Rotational levels of ⁸⁸Sr²⁸Si up to J = 80

For the ³Σ⁻ state of ⁸⁸Sr²⁸Si, with electron spin ignored, let ρ = r/(2.953 Å) > 0 be the scaled bond length and z = 1 − 1/ρ. At rotational quantum number J, in cm⁻¹,

H_J = 0.09109(−d²/dρ² + J(J + 1)/ρ²) + V, V = 134500z² − 168000z³ − 294000z⁴ − 323000z⁵ + 9500000z⁶.

The constant B = 0.09109 belongs to the reduced mass 21.223 u. V was fitted to B3LYP/def2-TZVPP energies from 2.65 to 3.42 Å (rms error 1 cm⁻¹ about its unrounded minimum) and made to keep a single well outside that range; the rounded numbers define H_J.

Bound the lowest eigenvalue E(J) for J ≤ 80, and the rotational constant B₀ = 0.09109⟨1/ρ²⟩ of the J = 0 state. All claims are about this model, not about experiment.

Bounds, including the coefficients of linear ones, the range of B₀'s percentage change and any figure marked "at least", are rounded outwards (lower ones down, upper ones up). Gaps and percentages come from the printed numbers.

By Sturm's theorem V ≥ 101690z² for all z < 1. The right side is Kratzer's potential, 101690/ρ² − 203380/ρ + 101690. Its 1/ρ² term joins the centrifugal one, leaving a Coulomb problem at any J. With g = 101690/0.09109 = 1116368.43 and n = ½ + √(g + (J + ½)²),

E(J) ≥ 101690·(1 − g/n²).

At J = 0, n = 1057.083493 and E ≥ 96.1; at J = 80, n = 1060.145543 and E ≥ 682.2. The curve 101000z², also under V and with its own g = 1108793.50, gives a lower bound β on the next level when n is raised by 1.

Trial functions ρ^p exp(−bρ) have rational moments. For J = 0 take p = 1211.94 and b = 1210, so that (2423.88 − k)⟨zᵏ⁺¹⟩ = (3.88 − 2k)⟨zᵏ⟩ + k⟨zᵏ⁻¹⟩ and ⟨z⟩ = 0.00160, ⟨z²⟩ = 0.000413974, ⟨z³⟩ = 1.301×10⁻⁶, ⟨z⁴⟩ = 5.119×10⁻⁷, ⟨z⁵⟩ = 1.28×10⁻⁹ and ⟨z⁶⟩ = 1.05×10⁻⁹. The kinetic energy is 0.09109·1210²/2422.88 = 55.0439 and ⟨V⟩ = 55.6795 − 0.2186 − 0.1505 − 0.0004 + 0.0100. The sum ε, rounded up below, is an upper bound, and with the variance σ² Temple's lower bound is ε − σ²/(β − ε).

J | Kratzer's bound | p | b | ε | σ² | β | Temple's bound
0 | 96.1 | 1211.94 | 1210 | 110.364 | 12.0 | 287.1 | 110.295
20 | 134.3 | 1212.3 | 1210 | 148.505 | 12.0 | 325.2 | 148.435
40 | 245.1 | 1209.3 | 1206 | 259.168 | 12.2 | 435.6 | 259.098
60 | 428.0 | 1206.95 | 1202 | 441.991 | 12.4 | 618 | 441.920
80 | 682.2 | 1204.3 | 1197 | 696.372 | 12.6 | 871.4 | 696.299

At J = 80 the gap between the bounds, relative to the rotational energy 586.0, is 2.4% with Kratzer's curve (200 ms) and 0.012% with Temple's (70 ms, given β). Mixing in the powers ρ^(p−2) to ρ^(p+2) gives [696.351662, 696.351692], or 5.1×10⁻⁶% (4 ms, given β, p and b), and with ρ^(p−4) to ρ^(p+4) the gap is 1.7×10⁻⁷% (5 ms). Those nine functions give 110.345576 ≤ E(0) ≤ 110.345577, 148.485543 ≤ E(20) ≤ 148.485544, 259.148910 ≤ E(40) ≤ 259.148911, 441.972007 ≤ E(60) ≤ 441.972008 and 696.351686 ≤ E(80) ≤ 696.351687.

H_J is linear in λ = J(J + 1), so E is a minimum of linear functions and concave in λ. It lies above the chord from λ = 0 to 6480, and below the line given by the J = 0 trial function, whose ⟨1/ρ²⟩ is 2420²/(2423.88·2422.88). For all 81 values of J at once,

110.345 + 0.090433λ ≤ E(J) ≤ 110.364 + 0.0908361λ.

At J = 40 (λ = 1640) this reads 258.65512 ≤ E ≤ 259.335204. The chord loses 0.49 there, against 14 for Kratzer's curve.

B₀ is the slope at λ = 0, so it lies between the slopes of the chords on either side. The operator is just as well defined for the unphysical λ = ±¼. Thirteen functions give E ≥ 110.3228680176 at λ = −¼, E ≤ 110.3455768961 at 0 and E ≥ 110.3682857666 at ¼, so 0.090835482 ≤ B₀ ≤ 0.090835514. Zero-point motion thus changes the rotational constant of ⁸⁸Sr²⁸Si by −0.2795% to −0.2793%. Dunham's first-order estimate, with ω = 2√(0.09109·134500) and a₁ = −168000/134500 − 2, is B + 3B²(1 + a₁)/ω = 0.09083711, too high by at least 1.5×10⁻⁶.

Concavity also makes the rigid rotor E(0) + B₀λ an upper bound. Its certified excess, beside the usual centrifugal estimate (0.09109²/134500)λ², is:

J | excess | estimate
20 | [0.010934, 0.010950] | 0.0108822
40 | [0.166855, 0.166910] | 0.165923
60 | [0.83143, 0.83156] | 0.82638
80 | [2.60781, 2.60803] | 2.5904

At J = 80 the estimate is too low by at least 0.017.

Gaps and ratios use the printed bounds unless stated. Intermediate decimals and uncertified values are each rounded from full precision.